Temple and Schur bounds for V₆ as an octahedron

All 6 sites are V⁴⁺ (s = 1/2). H = Σ J Sᵢ·Sⱼ over 12 bonds (model values, cm⁻¹):
J = 200 on 1–2, 1–3, 1–4, 2–3, 2–5, 2–6, 3–6, 4–5, 4–6, 5–6
J = 170 on 1–5
J = 150 on 3–4
Bound E(S), the lowest energy of total spin S, and find the ground state's spin.

Bounds are rounded outwards (lower ones down, upper ones up), and the terms of Schur's sum are rounded up. Errors and differences come from the printed numbers.

With S(…) summing spins, H is H₀ = 200 S(1,6)·S(3,5) + 200 S(1,3,5,6)·S(2,4) plus V = −30 S₁·S₅ − 50 S₃·S₄. If S(1,6), S(3,5), S(1,3,5,6) and S(2,4) have spins a, b, c and d, H₀ has Kambe's levels ε = −100 a(a+1) − 100 b(b+1) − 100 d(d+1) + 100 S(S+1). Piece by piece,
  −30 S₁·S₅ ≥ −30×(1/2)×(1/2) = −7.5
  −50 S₃·S₄ ≥ −50×(1/2)×(1/2) = −12.5
So V ≥ −7.5 − 12.5 = −20.

By Weyl, a sector's nth level is at least its nth ε − 20; ρ is this bound for n = 2. Its first Kambe state has ⟨H⟩ = η ≥ E, where each bond of V adds J × projection factors × the dot product of the groups it joins. V's squared elements w to other states follow from 6j symbols, and only nonzero ones are listed. Temple gives E ≥ η − Σw/(ρ − η) if η < ρ. The Schur complement gives E ≥ L if L < ρ and Σ w/(ε − 20 − L) ≤ η − L.

S = 0, 5 multiplets: (a, b, c, d) = (1, 1, 1, 1) at ε = −600, (1, 1, 0, 0) at −400, (0, 1, 1, 1) at −400, (1, 0, 1, 1) at −400, …
  η = −600 − 30×(1/2)×(1/2)×(−1) − 50×(1/4)×(1/2)×(−2) = −580, and ρ = −420.
  To (1, 1, 0, 0) at −400: w = 50²×1/8 = 312.5
  To (0, 1, 1, 1) at −400: w = 30²×1/8 = 112.5
  To (1, 0, 1, 1) at −400: w = (−30 − 50)²×1/8 = 800
  Temple: E ≥ −580 − 1225/160 ≥ −587.66.
  Schur: L = −587.33 works, as 312.5/167.33 + 112.5/167.33 + 800/167.33 ≤ 1.868 + 0.673 + 4.781 = 7.322 ≤ 7.33.

S = 1, 9 multiplets: (a, b, c, d) = (1, 1, 0, 1) at ε = −400, (1, 1, 1, 1) at −400, (1, 1, 2, 1) at −400, (0, 1, 1, 1) at −200, …
  η = −400 − 30×(1/2)×(1/2)×(−2) + 0 = −385. The lowest ε is degenerate, so Weyl's E ≥ −420 stands.

Diagonalization certifies −585.9810 ≤ E(0) ≤ −585.9809. Errors from that upper end, relative to η − E ≈ −580 + 585.9809 = 5.9809, with Schur and Ritz keeping the lowest Kambe states exactly:
  Weyl: ≥ −620 (569%)
  Temple: ≥ −587.66 (28%)
  1 state: ≥ −587.33 (23%), ≤ −580 (100%)
  4 states: ≥ −585.9812 (<0.01%), ≤ −585.9742 (0.11%)
With the true second level, about −407.7, in place of ρ, Temple's formula would give −580 − 1225/172.3 ≈ −587.11, an error of 19%.

For other spins Weyl gives E(2) ≥ −20 from (1, 1, 1, 1), E(3) ≥ 580 from (1, 1, 2, 1). So S = 0 is lowest, by between −420 + 585.9809 = 165.9809 and −385 + 585.981 = 200.981 cm⁻¹.